Temple's bound with a proved gap for a 16-site piece of the square lattice in the Hubbard model

The sites, with one orbital each, lie on a square grid:

     1
 2   3   4
 5   6   7   8   9
10  11  12  13  14
        15  16

The 22 nearest-neighbour bonds are 2–3–4, 5–6–7–8–9, 10–11–12–13–14, 15–16, 1–3, 2–5, 3–6, 4–7, 5–10, 6–11, 7–12, 8–13, 9–14, 12–15 and 13–16. The Hamiltonian is H = −t Σ hᵢⱼ + U Σ nᵢ↑nᵢ↓, where hᵢⱼ = Σσ (c†ᵢσ cⱼσ + h.c.) hops along a bond. Here t = 1 and U = 4, so energies are in units of t.

With four electrons and total spin 0, this finite lattice model has 5,440 multiplets, with energies E₀ ≤ E₁ ≤ …. We bound E₀ from both sides, using only products of the Hamiltonian with vectors.

Bounds are rounded outwards: lower ones (including Temple's ρ) down, and upper ones (the mean energies) up. Differences and percentages come from the printed numbers.

Temple's inequality says that a state with mean energy m and variance σ² gives E₀ ≥ m − σ²/(ρ − m), provided that m < ρ ≤ E₁. It follows from ⟨(H − E₀)(H − ρ)⟩ ≥ 0. A Ritz value for E₁ is an upper bound, so it can't serve as ρ. But the repulsion is positive, so no level Eⱼ falls as U grows, and at U = 0 all are known. The one-electron levels are ±3.1126, ±2.4251, ±1.6606, ±1.3768, ±1.2291, ±0.5164 and 0 (four times). Listing their occupations from the lowest up, the free singlets begin:

level | occupations | energy
E₀ | 22 | −11.0754
E₁ | 211 | −10.3109
E₂ | 2101 | −10.0271
E₃ | 21001 | −9.8794
E₄ | 121 | −9.6234
E₅ | 202 | −9.5464

The free E₁ gives ρ = −10.311, but at U = 4 the best trial state has m = −10.305636, which is above it. So start from E₂ ≥ −10.028 and raise U in steps, with the start and the steps planned from the numerical low spectrum up to the final U. Eⱼ ≥ x means that at most j levels lie below x, so finding i of them in a window under x leaves at most j − i below the window, there and at all larger U. Residuals verify each value to 10⁻⁴ (0.01 s in all, without the planning).

U | known | eigenvalues found below that | conclusion
1 | E₂ ≥ −10.028 | −10.0361 | E₁ ≥ −10.037

So ρ = −10.037 is valid at U = 4. The trial states are Lanczos vectors grown from the free ground singlet, which has Σ⟨nᵢ↑nᵢ↓⟩ = 0.0008 + 0.0100 + 0.0395 + 0.0041 + 0.0216 + 0.0571 + 0.0245 + 0.0214 + 2×0.0045 + 0.0032 + 0.0096 + 0.0351 + 0.0706 + 0.0081 + 0.0077 = 0.3223, and so m ≈ −11.0754 + 4×0.3223. The tridiagonal matrix begins with −9.79, −0.57, 1.01, 5.06, 1.13 on its diagonal and 2.05, 3.42, 6.91, 5.77 beside it. Lehmann's bound is Temple's for the vector of the same Krylov space that makes it highest. Widths are shares of the 0.520 that m gains in all.

Lanczos steps | m ≥ E₀ | σ² | ρ − m | Temple | width | Lehmann | width
0 | −9.786 | 4.20 | −0.251 | no bound | – | no bound | –
1 | −10.2212 | 0.506 | 0.1842 | −12.97 | 529% | −12.75 | 486%
2 | −10.270 | 0.232 | 0.233 | −11.27 | 192% | −10.95 | 131%
3 | −10.292 | 0.0670 | 0.255 | −10.56 | 52% | −10.48 | 36%
4 | −10.300 | 0.0322 | 0.263 | −10.43 | 25% | −10.372 | 14%
6 | −10.3049 | 0.00318 | 0.2679 | −10.317 | 2.3% | −10.3127 | 1.5%
8 | −10.3054 | 0.000618 | 0.2684 | −10.3078 | 0.46% | −10.3068 | 0.27%
10 | −10.305588 | 0.000169 | 0.268588 | −10.30622 | 0.12% | −10.30588 | 0.056%
12 | −10.3056239 | 0.000050 | 0.2686239 | −10.30582 | 0.038% | −10.305704 | 0.015%
15 | −10.305636 | 0.0000092 | 0.268636 | −10.305671 | 0.0067% | −10.305650 | 0.0027%

Taking E₀ ≈ −10.305636, after three steps the upper bound is off by 0.014 and Temple's by 0.25. The inequality allows the admixed states to sit at ρ, 0.269 above E₀, while their typical excitation energy σ²/(m − E₀) is 0.0670/0.014 ≈ 4.8. The numerical E₁ ≈ −9.563 in place of ρ would narrow Temple's last bracket by a factor of 2.76. Temple's last bound is −10.305671, and Lehmann's best gives −10.305650 ≤ E₀ ≤ −10.305636. This singlet is nondegenerate, with the next at least 0.268636 higher.